A particle in a polyiamond of 27 triangles

·· ▼A ▲B ▼C ▲D ·· ▲E ··
·· ▲F ▼G ▲H ▼I ▲J ▼K ··
▲L ▼M ▲N ▼O ▲P ▼Q ▲R ▼S
·· ▲T ▼U ▲V ▼W ·· ·· ··
▲X ▼Y ·· ▼Z ▲a ·· ·· ··

These equilateral triangles of side 1 are joined along their common edges. Bound the lowest eigenvalue λ₁ of the continuum −∇² with hard walls. Where is the particle?

Bounds are rounded outwards (lower ones down, upper ones up), and the tabulated levels μ are rounded down. Gaps come from the printed bounds.

The area is 27√3/4, so Faber–Krahn gives λ₁ ≥ 1.554. Along the three lattice directions, chord lengths ℓ are at most (5, 4, 4) in N and O; (4, 4, 4) in P; (5, 4, 3) in H. Each chord costs at least π²/ℓ², |∇ψ|² is 2/3 of the three squared derivatives' sum, and no triangle, listed or not, has a smaller Σ1/ℓ² than the first, so λ₁ ≥ (2π²/3)(1/25 + 1/16 + 1/16) ≥ 1.085.

Crouzeix–Raviart functions are linear on each triangle and match only at edge midpoints. Their lowest level μ obeys μu = 16u − 4s, where s sums u over the other edges of an edge's two triangles. By Collatz–Wielandt, the largest s/u for any positive u on the 30 inner edges bounds μ from below:

edge | u | s | s/u ≤
AB | 21 | 25 + 47 = 72 | 3.429
BC | 25 | 21 + 47 + 20 = 88 | 3.520
BG | 47 | 21 + 25 + 45 + 74 = 165 | 3.511
CD | 20 | 25 + 45 = 70 | 3.500
DI | 45 | 20 + 77 + 62 = 159 | 3.534
EK | 11 | 38 | 3.455
FG | 45 | 47 + 38 + 74 = 159 | 3.534
FM | 38 | 45 + 28 + 61 = 134 | 3.527
GH | 74 | 47 + 45 + 77 + 91 = 260 | 3.514
HI | 77 | 45 + 74 + 91 + 62 = 272 | 3.533
HO | 91 | 74 + 77 + 85 + 84 = 320 | 3.517
IJ | 62 | 45 + 77 + 38 + 59 = 219 | 3.533
JK | 38 | 11 + 62 + 59 = 132 | 3.474
JQ | 59 | 62 + 38 + 67 + 40 = 207 | 3.509
LM | 28 | 38 + 61 = 99 | 3.536
MN | 61 | 38 + 28 + 85 + 64 = 215 | 3.525
NO | 85 | 91 + 61 + 64 + 84 = 300 | 3.530
NU | 64 | 61 + 85 + 34 + 45 = 225 | 3.516
OP | 84 | 91 + 85 + 67 + 53 = 296 | 3.524
PQ | 67 | 59 + 84 + 53 + 40 = 236 | 3.523
PW | 53 | 84 + 67 + 35 = 186 | 3.510
QR | 40 | 59 + 67 + 12 = 138 | 3.450
RS | 12 | 40 | 3.334
TU | 34 | 64 + 11 + 45 = 120 | 3.530
TY | 11 | 34 + 4 = 38 | 3.455
UV | 45 | 64 + 34 + 35 + 25 = 158 | 3.512
VW | 35 | 53 + 45 + 25 = 123 | 3.515
VZ | 25 | 45 + 35 + 8 = 88 | 3.520
XY | 4 | 11 | 2.750
Za | 8 | 25 | 3.125

So μ ≥ 16 − 4×99/28 = 13/7, from LM. Liu's bound 1/λ₁ ≤ 1/μ + (0.1893h)² allows for what such functions miss on triangles of side h. With h = 1 it gives λ₁ ≥ 1.741. From above, take a continuous piecewise linear ψ with these values on the lattice with h = 1/2, where dots lie on the wall:

     ·   ·   ·   ·   ·       ·
       ·   3   6   5   ·   ·   ·
         ·   9  12   9   ·   1   ·
       ·  10  17  17  11   4   ·
     ·   8  16  20  17   9   ·   ·   ·
   ·   4  11  17  17  11   4   1   ·
 ·   ·   ·  10  13  10   ·   ·   ·
       ·   4   7   6   ·
     ·   1   ·   3   ·
   ·   0   ·   ·   1   ·
 ·   ·   ·       ·   ·   ·

With Σψ² = 3616 and Σψψ′ = 9194 over neighbouring pairs, λ₁ ≤ 32(10848 − 9194)/(10848 + 9194) ≤ 2.641. On finer meshes, the same two methods give:

h | edges | μ | lower | upper | gap/upper | time
1/2 | 141 | 2.196 | 2.153 | 2.630 | 18% | 10 ms
1/4 | 606 | 2.304 | 2.292 | 2.464 | 7.0% | 20 ms
1/8 | 2508 | 2.3471 | 2.344 | 2.409 | 2.7% | 40 ms
1/16 | 10200 | 2.364 | 2.363 | 2.389 | 1.1% | 0.4 s (also bounding λ₂ to λ₅)

Given λ₂ ≥ 5.22 from the last mesh, Lehmann–Goerisch with 2997 quartic functions narrows this to 2.37594 ≤ λ₁ ≤ 2.37605.

From the largest down, the probabilities in the best trial state, and in brackets those of the Crouzeix–Raviart eigenvector at h = 1 (both uncertified), are O 17.5% (15.2%), H 16.4% (13.3%), N 9.7% (10.2%), P 9.4% (9.5%), I 8.7% (8.0%), G 7.9% (6.5%), Q 4.7% (6.1%), J 4.7% (5.7%), M 3.8% (4.1%), U 3.5% (4.9%), F 2.8% (2.4%), W 2.3% (2.7%) and the other 15 together 8.6% (11.4%).